Quantum bond vibrations in a C₁₈H₁₂⁺ skeleton with two five-membered rings, one seven-membered ring and one eight-membered ring

In a Su–Schrieffer–Heeger model without Coulomb terms, 17 π electrons in all, each of spin ½, move on 18 carbon atoms, bonded along 1–2–3–4–5–1, 2–12–11–10–3, 4–6–7–8–9–10, 8–18–17–16–15–14–13–9. The one-electron matrix h has −t on each of the 21 bonds, and each t is the coordinate of its own untruncated oscillator, with the potential (t − 1)²/κ and the quantum ω. In units of an unstrained bond's hopping, κ = 0.6 and ω = 0.1. Enclose the ground energy E, counted from the free oscillators' zero-point energy.

Bounds are rounded outwards (lower ones down, upper ones up), and both terms of a bond's energy are rounded so as to lower it. The tables' gaps come from the printed numbers.

At t = 1, det(x + h) = x¹⁸ − 21x¹⁶ + 180x¹⁴ − 4x¹³ − 816x¹² + 50x¹¹ + 2113x¹⁰ − 236x⁹ − 3133x⁸ + 524x⁷ + 2500x⁶ − 546x⁵ − 907x⁴ + 222x³ + 93x² − 18x − 1. The occupied Hückel levels are −2.529, −2.104, −1.739, −1.648, −1.417, −1.060, −0.899, −0.483, −0.233, the last singly, which before rounding give −23.986. A Lewis structure that doubles 1–5, 2–12, 3–4, 6–7, 8–18, 9–13, 10–11, 14–15, at t = 1.6, gives E ≤ −8·2.6 = −20.8.

At any geometry the electrons' energy is at least −tr|X| − μ, with X = h − μ, and tr|X| ≤ tr(A + XA⁻¹X)/2 for every matrix A > 0. That is quadratic in the t's, so H lies above a set of softened harmonic oscillators. For μ = 0 and a diagonal A, each atom adds −A/2. A bond gains −ct², with c the mean of 1/A on its two atoms, and its ground energy is −c/(1 − κc) + (ω/2)(√(1 − κc) − 1).
A = 2.1, as in McClelland's bound, gives E ≥ −18·1.05 − 21(0.6667 + 0.0078) = −33.0645. Better, take A = 2 on the twelve atoms with two bonds and 2.4 on the six atoms with three bonds:
eight bonds of type 2–2: c = 1/2, 1 − κc = 7/10, energy −0.7143 − 0.0082
eight bonds of type 2–3: c = 11/24, 1 − κc = 29/40, energy −0.6322 − 0.0075
five bonds of type 3–3: c = 5/12, 1 − κc = 3/4, energy −0.5556 − 0.0067
So E ≥ −(12·2 + 6·2.4)/2 − 8·0.7225 − 8·0.6397 − 5·0.5623 = −32.9091.

From above, relaxing the bonds to t = 1 + κp, with p the bond order, moves the levels to −3.35, −2.81, −2.37, −2.23, −1.94, −1.42, −1.22, −0.71, −0.39, at an elastic cost of 4.241. From the unrounded levels, that determinant gives E ≤ −28.208, and mixing in states with one phonon and one electron–hole pair gives E ≤ −28.281 (50 ms). The tables give upper minus lower bound relative to the upper bound's gain over Hückel, here 4.295. The choice A = |X|, with μ at the Fermi level, makes the inequality exact at one geometry, but here μ lies on the half-filled level, so |X| is singular. The first two rows are worked above, and the last bound is a separate certificate with a full matrix A.
A | E ≥ | gap
a number | −33.0645 | 111%
by number of bonds | −32.9091 | 108%
optimized (30 ms) | −28.707 | 9.9%

The optimized A leaves frequencies of 0.35 to 0.86 times ω. Against the determinant it loses 0.499, 28% of that in the potential's minimum and 72% in zero-point energy, while the phonon admixture gains 0.073. Uncertified:
bonds | relaxed t | mean t in the lower bound
1–2 | 1.27 | 1.29
1–5 | 1.46 | 1.45
2–3 | 1.37 | 1.34
2–12 | 1.29 | 1.30
3–4, 3–10 | 1.27 | 1.28
4–5, 8–9 | 1.29 | 1.29
4–6, 7–8 | 1.35 | 1.35
6–7 | 1.40 | 1.40
8–18, 9–13 | 1.28 | 1.28
9–10 | 1.34 | 1.33
10–11 | 1.31 | 1.30
11–12 | 1.45 | 1.44
13–14, 17–18 | 1.43 | 1.43
14–15, 16–17 | 1.32 | 1.31
15–16 | 1.41 | 1.41

one change | range of relaxed t | E ≥, optimized A | E ≤ | gap
ω = 0.03 | as above | −28.437 | −28.231 | 4.9%
ω = 0.3 | as above | −29.343 | −28.398 | 21%
ω = 0.5 | as above | −29.898 | −28.493 | 31%
ω = 1 | as above | −31.127 | −28.677 | 52%
κ = 0.1 | 1.05 to 1.07 | −24.818 | −24.702 | 16%
κ = 0.2 | 1.09 to 1.15 | −25.606 | −25.419 | 13%
κ = 0.3 | 1.14 to 1.23 | −26.385 | −26.134 | 12%
κ = 1.2 | 1.47 to 1.99 | −33.381 | −32.584 | 9.3%
κ = 1.5 | 1.50 to 2.32 | −35.768 | −34.751 | 9.4%